The spin of five strongly repelling electrons on a seven-site cluster with 12 bonds

The seven sites have one orbital each, and the 12 bonds are 1–2–3–4–5, 1–3, 1–5, 1–6, 1–7, 2–4, 2–5, 2–6 and 4–6. The Hamiltonian is H = −t Σ hᵢⱼ + U Σ nᵢ↑nᵢ↓, where hᵢⱼ = Σσ (c†ᵢσ cⱼσ + h.c.) hops along a bond. Here t = 1, so energies are in units of t.

This finite Hubbard model holds five electrons, and E(S) is its lowest energy with total spin S. Which spin does the ground state have at large U, and from which U on can that be proved?

Each U that suffices for the proof is rounded up, as are bounds marked ≤. Ratios come from the printed numbers.

The one-electron levels are −3.815275, −0.738895, 0 (twice), 0.599367, 1.378136 and 2.576667. The fully polarized state fills the lowest five, for an energy of −3.9548 at any U. Let T be the hopping, P project on states with no doubly occupied site, and Q = 1 − P. At U = ∞ only PTP is left.

S | multiplets in P | in Q | lowest of T | lowest of PTP
1/2 | 105 | 385 | −9.1083 | −4.49331
3/2 | 84 | 140 | −8.3694 | −4.51016
5/2 | 21 | 0 | −3.9548 | −3.95480

The quartet wins at U = ∞, and since that state feels no repulsion, its energy E* ≈ −4.51016 is an upper bound at every U. For another spin, let γ be the height of PTP above E*, and κ the depth of T below E*, so that Q(H − E*)Q ≥ U − κ. With B = QTP, the Schur complement shows that this spin lies above E* once U > κ + ‖B(PTP − E*)⁻¹B†‖, and more crudely once U > κ + ‖B‖²/γ. For S = 1/2 the crude value is about 4.5981 + 23.72/0.01685. Keeping all of QHQ gives the exact U at which the spin passes E*. Each value is rounded up and verified (0.2 s in all), and covers every larger U. S = 5/2 has no states in Q, and stays above E*.

S | κ | γ | ‖B‖² | U that suffices: crude | with the resolvent | with all of QHQ
1/2 | 4.5981 | 0.01685 | 23.72 | 1413 | 1048 | 1041

So the ground state is a quartet for every U ≥ 1041. The crude test asks for 1.36 times that, and the resolvent for 1.01 times. The quartet's own energy is lower at finite U, and an upper bound found at one U holds for all smaller U. Using it in place of E* extends the proof a step at a time.

from U | E(3/2) ≤ | first other spin to reach it | proved down to U
1041 | −4.5259 | 1/2 | 537
537 | −4.5407 | 1/2 | 369
369 | −4.5545 | 1/2 | 286
286 | −4.5674 | 1/2 | 236
236 | −4.5794 | 1/2 | 203
203 | −4.5906 | 1/2 | 179
179 | −4.6013 | 1/2 | 161
161 | −4.6114 | 1/2 | 147

Together these prove S = 3/2 for all U ≥ 147, where we stop. Uncertified values of E(S) − E*, for the spins that depend on U, are:

U | S = 1/2 | S = 3/2
10 | −1.366 | −1.330
20 | −0.772 | −0.749
50 | −0.321 | −0.319
100 | −0.156 | −0.162
200 | −0.070 | −0.082
500 | −0.018 | −0.033
1000 | −0.001 | −0.016

Other electron numbers N < 7 go the same way. Near ties at U = ∞ are left undecided.

N | E* | other S | κ | γ | ‖B‖² | U with the resolvent | with all of QHQ
2 | −6.1147 (S = 0) | 1 | −1.5605 | 1.5605 | 0.00 | 0 | 0
3 | −6.3281 (S = 1/2) | 3/2 | −1.7739 | 1.7739 | 0.00 | 0 | 0
4 | −5.7200 (S = 1) | 0 | 3.3883 | 0.0233 | 22.06 | 575 | 567
4 | the same | 2 | −1.1658 | 1.1658 | 0.00 | 0 | 0
6 | −3.097 (S = 1 or 2, within 0.01) | – | – | – | – | – | –